How many s, p, d, f and g electrons does the einsteinium atom have?

The einsteinium atom has 99 electrons and a fixed nucleus, with H = Σᵢ(−½∇ᵢ² − 99/rᵢ) + W (continuum, nonrelativistic, atomic units), where W sums 1/rᵢⱼ over 4851 pairs. Let n count the electrons with orbital angular momentum l. Bound ⟨n⟩ in an exact ground state, of energy E.

Bounds are rounded outwards (lower ones down, upper ones up). The gap and percentages come from the printed numbers.

The Hartree–Fock determinant [Rn] 5f¹² 7s ⁴H gives E ≤ −30545. So for any number t, a lower bound L on H + tn gives, in the ground state, t⟨n⟩ ≥ L − E ≥ L + 30545. Smearing the 99 electrons to Gaussians of width s lowers their repulsion, and their difference from a screening charge (charges q shaped like exp(−r²/a²)) has a positive Coulomb energy. Dropping that square gives Onsager's inequality W ≥ Σᵢu(rᵢ) − D, with u(r) = maxₛ[Σq erf(r/√(a² + s²))/r − 1/(√(2π)s)] and D = ΣΣqq′/√(π(a² + a′²)). That leaves independent electrons, whose lowest levels we add up. At t = 0, (q, a) = (3.9, 0.022), (15.1, 0.079), (38.8, 0.24), (39.2, 0.81) gives D ≤ 11886.82 (the unrounded sum of self-energies near 276, 1151, 2502, 757 and cross terms near 810, 708, 213, 2616, 821, 2031). At a few radii, with one term for each Gaussian and the smeared electron's self-energy last, adding the terms as rounded:

r | best s | u(r) | screened charge 99 − ru
0.01 | 0.011 | 170 + 213 + 182 + 55 − 36 = 584 | 93.2
0.03 | 0.016 | 115 + 202 + 181 + 55 − 25 = 528 | 83.2
0.1 | 0.034 | 39.0 + 135.9 + 170.9 + 54.3 − 11.7 = 388.4 | 60.2
0.3 | 0.081 | 13.0 + 50.3 + 117.2 + 52.0 − 4.9 = 227.6 | 30.7
1 | 0.28 | 3.90 + 15.10 + 38.80 + 35.32 − 1.42 = 91.70 | 7.3
3 | 1.2 | 1.30 + 5.03 + 12.93 + 13.02 − 0.33 = 31.95 | 3.2
10 | 4.2 | 0.390 + 1.509 + 3.877 + 3.916 − 0.095 = 9.597 | 3.0

Lower bounds on the filled levels of −½∇² − 99/r + u are 1s² −4332.65, 2s² −767.86, 2p⁶ −746.74, 3s² −199.72, 3p⁶ −188.76, 3d¹⁰ −167.80, 4s² −52.69, 4p⁶ −47.40, 4d¹⁰ −37.35, 4f¹⁴ −23.27, 5s² −11.65, 5p⁶ −9.45, 5d¹⁰ −5.50, 6s² −1.73, 6p⁶ −1.22, 5f¹³ −0.80, so E ≥ −19136.70 − 11886.82 ≥ −31024. That gap, 479 or 1.6% of the upper bound's size, gets divided by t, so t can't be small, while a large t distorts the atom.

The term tn shifts every level of one l by t, so t > 0 bounds the count from below and t < 0 from above. Each time the screening is refitted and the levels are refilled. An l that the determinant leaves empty is only lowered. The table has the best t of a round series, and, if that gives information, a smaller and a larger one.

l | t | L | count
s | 100 | −30292 | ≥ 2.5
s | 200 | −29692 | ≥ 4.2
s | 500 | −28483 | ≥ 4.1
s | −20 | −31566 | ≤ 51.1
s | −50 | −32858 | ≤ 46.3
s | −100 | −35548 | ≤ 50.1
p | 100 | −29445 | ≥ 11.0
p | 200 | −28246 | ≥ 11.4
p | 500 | −26396 | ≥ 8.2
p | −20 | −31919 | ≤ 68.7
p | −50 | −33623 | ≤ 61.6
p | −100 | −37072 | ≤ 65.3
d | 20 | −30560 | ≥ −0.8 (no information)
d | 50 | −29997 | ≥ 10.9
d | 100 | −29496 | ≥ 10.4
d | −20 | −32016 | ≤ 73.6
d | −50 | −33831 | ≤ 65.8
d | −100 | −37483 | ≤ 69.4
f | 20 | −30725 | ≥ −9.0 (no information)
f | 50 | −30512 | ≥ 0.6
f | 100 | −30512 | ≥ 0.3
f | −20 | −31857 | ≤ 65.6
f | −50 | −33447 | ≤ 58.1
f | −100 | −36701 | ≤ 61.6
g | −20 | −31490 | ≤ 47.3
g | −50 | −32736 | ≤ 43.9
g | −100 | −35679 | ≤ 51.4

With the s levels raised by 200, (q, a) = (3.7, 0.021), (15.6, 0.079), (37.4, 0.24), (39.4, 0.81) gives D ≤ 11652.53 and, per electron, the lower bounds 1s² −4135.71, 2p⁶ −750.45, 2s² −571.41, 3p⁶ −192.25, 3d¹⁰ −171.26, 4p⁶ −50.17, 4d¹⁰ −40.16, 4f¹⁴ −26.21, 5p⁶ −11.04, 5d¹⁰ −6.99, 3s² −3.19, 5f¹⁴ −2.01, 6p⁶ −1.83, 6d⁵ −1.00, so H + tn ≥ −18039.24 − 11652.53 ≥ −29692. Compared with t = 0, the filling has 1 more in 5f and 5 more in 6d, with 2 fewer in 4s, 2 fewer in 5s and 2 fewer in 6s. Hence the s count is ≥ (−29692 + 30545)/200 ≥ 4.2.

With the p levels lowered by 50, (q, a) = (4.7, 0.024), (19, 0.093), (39.7, 0.29), (29.6, 2.2) gives D ≤ 9767.34 and, per electron, the lower bounds 1s² −4361.96, 2p⁶ −826.44, 2s² −797.71, 3p⁶ −267.95, 3s² −228.91, 3d¹⁰ −197.19, 4p⁶ −123.80, 5p⁶ −80.73, 4s² −79.04, 6p⁶ −64.23, 4d¹⁰ −63.98, 7p⁶ −56.52, 8p⁶ −52.92, 9p⁶ −51.47, 10p⁶ −50.91, 11p⁶ −50.63, 12p⁶ −50.47, 4f⁵ −50.44, so H + tn ≥ −23855.56 − 9767.34 ≥ −33623. Compared with t = 0, the filling has 6 more in 7p, 6 more in 8p, 6 more in 9p, 6 more in 10p, 6 more in 11p and 6 more in 12p, with 9 fewer in 4f, 2 fewer in 5s, 10 fewer in 5d, 13 fewer in 5f and 2 fewer in 6s. Hence the p count is ≤ (−33623 + 30545)/(−50) ≤ 61.6.

With the f levels raised by 50, (q, a) = (4.6, 0.024), (19.6, 0.091), (34, 0.32), (38.7, 0.97) gives D ≤ 10523.34 and, per electron, the lower bounds 1s² −4358.29, 2s² −793.96, 2p⁶ −772.56, 3s² −224.55, 3p⁶ −213.78, 3d¹⁰ −193.37, 4s² −69.02, 4p⁶ −63.91, 4d¹⁰ −54.47, 5s² −19.18, 5p⁶ −16.81, 5d¹⁰ −12.48, 6s² −3.83, 6p⁶ −2.93, 6d¹⁰ −1.47, 7s² −0.90, 5g⁹ −0.71, 7p⁶ −0.71, so H + tn ≥ −19987.95 − 10523.34 ≥ −30512. Compared with t = 0, the filling has 9 more in 5g, 10 more in 6d, 2 more in 7s and 6 more in 7p, with 14 fewer in 4f and 13 fewer in 5f. Hence the f count is ≥ (−30512 + 30545)/50 ≥ 0.6.

Taking the best rows, and that each count lies between 0 and 99:

l | determinant | certified
s | 2 + 2 + 2 + 2 + 2 + 2 + 1 | 4.2 to 46.3
p | 6 + 6 + 6 + 6 + 6 | 11.4 to 61.6
d | 10 + 10 + 10 | 10.9 to 65.8
f | 14 + 12 | 0.6 to 58.1
g | 0 | 0.0 to 43.9

The lower bounds account for 27.1 of the 99 electrons, or 27%. The table shows a positive mean count for s, p, d and f, and leaves that open for g.